⁴⁵Ti in the f7/2–p3/2–p1/2–f5/2 shell model with a surface delta force, spin 9/2

⁴⁵Ti is modelled as two protons and three neutrons outside an inert ⁴⁰Ca core, in the finite basis of the orbits 0f7/2, 1p3/2, 1p1/2 and 0f5/2 at ε = 0, 2.1, 4 and 6.5 MeV. They interact only through the surface delta force −4πA δ(Ω₁₂), with all radial integrals set to 1 and A = 0.4 MeV. Bound E, the lowest of the 3,192 levels with spin I = 9/2.

Bounds are rounded outwards (lower ones down, upper ones up). Gaps come from the printed numbers.

Some diagonal elements of the interaction V, in MeV:
f7/2–f7/2, J = 0…7: −1.60, −0.84, −0.38, −0.39, −0.19, −0.38, −0.09, −0.65
f7/2–p3/2, J = 2…5: −0.55, −0.61, −0.05, −1.07 (T = 0) and −0.82, 0, −0.25, 0 (T = 1)
p3/2–p3/2, J = 0…3: −0.80, −0.48, −0.16, −0.48
Between J = 0 pairs in f7/2, p3/2, p1/2, f5/2, V ≈ [−1.60, −1.13, −0.80, −1.39; −1.13, −0.80, −0.57, −0.98; −0.80, −0.57, −0.40, −0.69; −1.39, −0.98, −0.69, −1.20].

Average over all determinants of protons (f7/2)², neutrons (f7/2)³. Pair counts times means of the unrounded V, isospin 0 then 1, are 3.375·(−0.5333) + 6.625·(−0.2286) for f7/2–f7/2. With Σε = 0, this centroid, taken without regard to spin, is −3.31.

H is the sum over 10 pairs of V + (ε₁ + ε₂)/4, whose lowest eigenvalues, with their (J, T), are at least −3.011 (0, 1), −2.784 (1, 0), −1.870 (3, 0) and −1.654 (2, 1). So E ≥ 10·(−3.011) ≥ −30.11. By Sasaki's bound one pair state holds at most (5 − 1)/2 = 2 pairs, so filling the multiplets gives E ≥ 6·(−3.011) + 4·(−2.784) ≥ −29.21.

Minimizing ⟨H⟩ over two-body density matrices that obey necessary conditions gives a lower bound. Coupled to good angular momentum, the matrix has 195 entries, with ⟨I²⟩ = 99/4 (which fixes the spin only on average) and ⟨T²⟩ ≥ 3/4. D, Q and G require ⟨O†O⟩ ≥ 0 for O = aa, a†a† and a†a, and T1 and T2 require ⟨O†O + OO†⟩ ≥ 0 for a†a†a† and a†a†a, in blocks labelled by the rank and isospin of O. Where a row's optimum clearly violates a block not yet imposed, one is named.
conditions | blocks, largest size | E ≥ | gap | violated eigenvalue | time
D | 14, 8 | −20.81 | 247% | G(1, 1): −0.29 | 70 ms
DQ | 28, 8 | −20.81 | 247% | G(1, 1): −0.29 | 0.2 s
DG | 30, 13 | −12.57 | 84% | T2(3/2, 1/2): −0.053 | 0.2 s
DQG | 44, 13 | −12.57 | 84% | T2(3/2, 1/2): −0.053 | 0.3 s
+T1 | 63, 61 | −12.57 | 84% | T2(3/2, 1/2): −0.053 | 2 s
+T2 | 84, 183 | −10.95 | 52% | – | 34 s
From above, diagonalization (11,647 states, 0.9 s) gives −8.35. So −10.95 ≤ E ≤ −8.35 MeV, with the lower bound from the +T2 row, whose own certificate isn't printed. Gaps to that upper bound are shares of 5.04 MeV, the trial state's gain below the centroid.

In the trial state, the DQG certificate's squares make up its gap of 4.22 MeV (G 68%, D 32%). Of its 16 G blocks, these matter most. Listed, from unrounded values, are the lowest eigenvalue at the DQ optimum, the MeV lost if the block is dropped, its squares' value in the trial state, and the main transitions in its leading square.
block | eigenvalue | loss | value | transitions
(3, 0) | −0.28 | 0.71 | 1.25 | 40% f5/2→f5/2, 19% f5/2→f7/2, 9% f5/2→p1/2
(1, 0) | −0.28 | 0.23 | 0.28 | 47% f5/2→f7/2, 29% f5/2→f5/2, 7% p1/2→p3/2
(1, 1) | −0.29 | 0.13 | 0.29 | 50% f5/2→f7/2, 14% p1/2→p3/2, 10% p3/2→p3/2
(2, 1) | −0.03 | 0.064 | 0.24 | 22% f5/2→p1/2, 22% f5/2→p3/2, 19% p3/2→f7/2
(2, 0) | −0.25 | 0.056 | 0.37 | 39% f5/2→p3/2, 25% f5/2→p1/2, 11% p1/2→f5/2
(5, 0) | −0.25 | 0.031 | 0.29 | 43% f7/2→f7/2, 22% p3/2→f7/2, 19% f5/2→f7/2
(4, 0) | −0.25 | 0.0071 | 0.10 | 65% f5/2→p3/2, 18% f5/2→f7/2, 13% p3/2→f5/2

The orbits' occupations (uncertified), and the number of pairs in the fullest J = 0 isotriplet:
optimum | f7/2 | p3/2 | p1/2 | f5/2 | pairs
DQ | 3.60 | 0.76 | 0.26 | 0.38 | 6.18
DQG | 3.67 | 0.90 | 0.20 | 0.23 | 2.09
+T1 | 3.67 | 0.90 | 0.20 | 0.23 | 2.09
+T2 | 3.84 | 0.79 | 0.17 | 0.20 | 1.37
diagonalization | 3.62 | 1.03 | 0.20 | 0.16 | 0.57

The lowest level of each of these spins, with the same H, has these two lower bounds and upper bound:
I | DQG | +T2 | E ≤
1/2 | −13.30 | −11.68 | −7.07
3/2 | −13.24 | −11.62 | −9.23
5/2 | −13.10 | −11.47 | −9.17
7/2 | −12.87 | −11.25 | −9.21
9/2 | −12.57 | −10.95 | −8.35
11/2 | −12.18 | −10.56 | −8.14
13/2 | −11.69 | −10.09 | −7.23
These figures can't order I = 1/2, 5/2, 7/2, 9/2, 11/2 or 13/2 against I = 3/2.